Order of two Bloch levels at H in a body-centred cubic lattice with space group Ia3̄d

A particle in the infinite continuum has H = −∇² + V, with

V = −6 C₁
C₁ = sin 3x sin 2y cos z − cos 3x sin y sin 2z + cyclic

Lengths are in units of a/2π and energies of (2πħ/a)²/2m, for a cube of side a. Reciprocal vectors G = (h, j, l) have integer entries with h + j + l even, and |G|² = h² + j² + l².

At Bloch vector k = (1, 0, 0), sector A is even under (x, y, z) → (y + π/2, −x + 3π/2, −z + π/2), and odd under (−x, y, z + π). Sector B is even under (−y, −z, −x), and odd under (−x, y, z + π). Bound their lowest levels, E_A and E_B, and Δ = E_B − E_A. “+ cyclic” adds the two images, under x → y → z → x, of all the terms before it in its sum.

Bounds are rounded outwards (lower ones down, upper ones up), and each term in a sum's upper bound is rounded up. Percentages and bounds on Δ come from the printed numbers.

Term by term V ≥ −(6×6) = −36, and subdividing the cell proves V ≥ v = −18.1.

Sector A has symmetrized waves of kinetic energy 1, 3, 5, …, of which twelve are needed.

function | kinetic energy t | mean square
f₁ = cos z + sin z | 1 | 1
f₂ = sin 2x cos y sin 2z + sin x sin 2y sin 2z | 9 | 1/4
f₃ = sin 2x cos y cos 2z − sin x sin 2y cos 2z | 9 | 1/4
f₄ = cos 3x sin y sin z − cos x sin 3y cos z | 11 | 1/4
f₅ = cos 3x sin y cos z − cos x sin 3y sin z | 11 | 1/4
f₆ = sin 3x sin 2y − sin 2x cos 3y | 13 | 1/2
f₇ = sin 3x sin 2y cos 2z + sin 2x cos 3y cos 2z | 17 | 1/4
f₈ = sin 3x sin 2y sin 2z − sin 2x cos 3y sin 2z | 17 | 1/4
f₉ = cos 3x sin y sin 3z + cos x sin 3y cos 3z | 19 | 1/4
f₁₀ = cos 3x sin y cos 3z + cos x sin 3y sin 3z | 19 | 1/4
f₁₁ = sin 2x cos y sin 4z − sin x sin 2y sin 4z | 21 | 1/4
f₁₂ = sin 2x cos y cos 4z + sin x sin 2y cos 4z | 21 | 1/4

C₁f₁ = (1/2) f₂ + (1/2) f₃ − (1/2) f₄ − (1/2) f₅ + (1/2) f₆ + (1/2) f₇ + (1/2) f₈ − (1/2) f₉ + (1/2) f₁₀ + (1/2) f₁₁ − (1/2) f₁₂
Vf₁ = −3 f₂ − 3 f₃ + 3 f₄ + 3 f₅ − 3 f₆ − 3 f₇ − 3 f₈ + 3 f₉ − 3 f₁₀ − 3 f₁₁ + 3 f₁₂

So f₁ has energy θ = 1, and squared couplings (after normalization) w₂ = 3²/4 = 2.25, w₃ = 3²/4 = 2.25, w₄ = 3²/4 = 2.25, w₅ = 3²/4 = 2.25, w₆ = 3²/2 = 4.5, w₇ = 3²/4 = 2.25, w₈ = 3²/4 = 2.25, w₉ = 3²/4 = 2.25, w₁₀ = 3²/4 = 2.25, w₁₁ = 3²/4 = 2.25 and w₁₂ = 3²/4 = 2.25. W = V − v is nonnegative with mean 18.1 in f₁, so Cauchy–Schwarz gives W ≥ |Wf₁⟩⟨Wf₁|/⟨f₁, Wf₁⟩ (Aronszajn). This rank-one term lifts the lowest level of −∇² + v from −17.1 to at least E, for any E between that and the next level, −15.1, at which Σ w/(t + v − E) ≤ 18.1²/(E + 17.1) − 18.1. At E = −15.11 the left side is 4.5/6.01 + 4.5/8.01 + 4.5/10.01 + 4.5/14.01 + 4.5/16.01 + 4.5/18.01 ≤ 0.749 + 0.562 + 0.450 + 0.322 + 0.282 + 0.250 = 2.615 and the right is at least 146.528, so E_A ≥ −15.11. V averages 0 in f₆, so f₁ + u f₆ has energy (1 − 3 u + 6.5 u²)/(1 + 0.5 u²), and u = 0.24 gives E_A ≤ 0.64.

Sector B starts at t = 3, 5, 9, …, of which nine are needed.

function | t | mean square
g₁ = cos x cos y cos z | 3 | 1/8
g₂ = cos(2x + y) − cos(2x − y) + cyclic | 5 | 3
g₃ = cos(3x + 2z) − cos(3x − 2z) + cyclic | 13 | 3
g₄ = cos(4x + y) − cos(4x − y) + cyclic | 17 | 3
g₅ = cos 4x sin 2y sin z + cyclic | 21 | 3/8
g₆ = sin 4x sin y cos 2z + cyclic | 21 | 3/8
g₇ = cos(4x + 3y) − cos(4x − 3y) + cyclic | 25 | 3
g₈ = sin 4x sin 3y cos 2z + cyclic | 29 | 3/8
g₉ = cos 4x sin 2y sin 3z + cyclic | 29 | 3/8

C₁g₁ = −(1/16) g₂ − (1/16) g₃ − (1/16) g₄ − (1/8) g₅ + (1/8) g₆ − (1/16) g₇ + (1/8) g₈ − (1/8) g₉
Vg₁ = 0.375 g₂ + 0.375 g₃ + 0.375 g₄ + 0.75 g₅ − 0.75 g₆ + 0.375 g₇ − 0.75 g₈ + 0.75 g₉

Here θ = 3, and w₂ = 0.375²×24 = 3.375, w₃ = 0.375²×24 = 3.375, w₄ = 0.375²×24 = 3.375, w₅ = 0.75²×3 = 1.6875, w₆ = 0.75²×3 = 1.6875, w₇ = 0.375²×24 = 3.375, w₈ = 0.75²×3 = 1.6875 and w₉ = 0.75²×3 = 1.6875. Now W has mean 18.1, and E = −13.13 lies between −15.1 and −13.1. The sum is 3.375/0.03 + 3.375/8.03 + 3.375/12.03 + 3.375/16.03 + 3.375/20.03 + 3.375/24.03 ≤ 112.500 + 0.421 + 0.281 + 0.211 + 0.169 + 0.141 = 113.723, against 18.1²/1.97 − 18.1 ≥ 148.199, so E_B ≥ −13.13. V averages −3 in g₂, so g₁ + u g₂ has energy (3 + 18 u + 48 u²)/(1 + 24 u²), and u = −0.27 gives E_B ≤ 0.60.

So far −13.77 ≤ Δ ≤ 15.71, which leaves the order open. Now let P project on a sector's n functions of least kinetic energy, listed above or not. Ritz's upper bound ignores the rest. Schur's lower bound keeps the couplings to them, but lowers V to −18.1 among them. Aronszajn's lowers W = V + 18.1 ≥ 0 to WP(PWP)⁻¹PW, and also bounds the second level, which Temple's inequality needs.

sector | n | Ritz (upper) | Schur | Aronszajn | Temple | (upper − best lower)/splitting | time
A | 1 | 1.00 | −15.11 | −15.11 | no bound | 4765% | 4 ms
A | 5 | 1.00 | −10.49 | −9.48 | no bound | 3100% | 8 ms
A | 12 | −0.24 | −7.01 | −6.08 | no bound | 1727% | 9 ms
A | 30 | −1.72 | −2.63 | −2.45 | −9.11 | 216% | 12 ms
A | 74 | −2.072 | −2.178 | −2.170 | −3.621 | 29% | 30 ms
A | 165 | −2.1405 | −2.1437 | −2.1436 | −2.2323 | 0.92% | 0.1 s
A | 278 | −2.14298 | −2.14313 | −2.14313 | −2.14912 | 0.044% | 0.3 s
B | 1 | 3.00 | −13.33 | −13.13 | no bound | 4771% | 4 ms
B | 3 | 0.60 | −7.98 | −7.36 | no bound | 2354% | 4 ms
B | 7 | −0.27 | −3.99 | −3.22 | −39.48 | 873% | 4 ms
B | 16 | −1.64 | −1.92 | −1.90 | −3.03 | 77% | 5 ms
B | 36 | −1.782 | −1.813 | −1.811 | −2.074 | 8.6% | 8 ms
B | 81 | −1.80465 | −1.80503 | −1.80501 | −1.81153 | 0.11% | 19 ms
B | 184 | −1.80496973 | −1.80497030 | −1.80497030 | −1.80498831 | 0.00017% | 69 ms

Hence 0.33800970 ≤ Δ ≤ 0.33816027, and A is lower. The table's percentages take the splitting as 0.338084985.

First-order perturbation theory gives Δ = 2. Second order gives 1 − 4.5/8 − 4.5/10 − 4.5/12 − 4.5/16 − 4.5/18 − 4.5/20 ≈ −1.1438 for A, which is provably too high, by about 296% of |Δ|. For B it gives 3 − 3.375/2 − 3.375/10 − 3.375/14 − 3.375/18 − 3.375/22 − 3.375/26 ≈ 0.2632, which is provably too high, by about 612% of |Δ|.

Against E_B ≈ −1.80, at n = 7 the Ritz value, −0.27, is 1.53 too high and the Schur bound, −3.99, is 2.19 too low. The omitted part of the state has mean kinetic energy 24 and mean potential −6 (uncertified), where the bound assumes −18.1. Giving every omitted function the least of their kinetic energies, 19, makes the Schur bound −5.64, which multiplies its error by 1.8. Using the floor −36 instead makes the Schur bound −17.55, which multiplies its error by 7.2.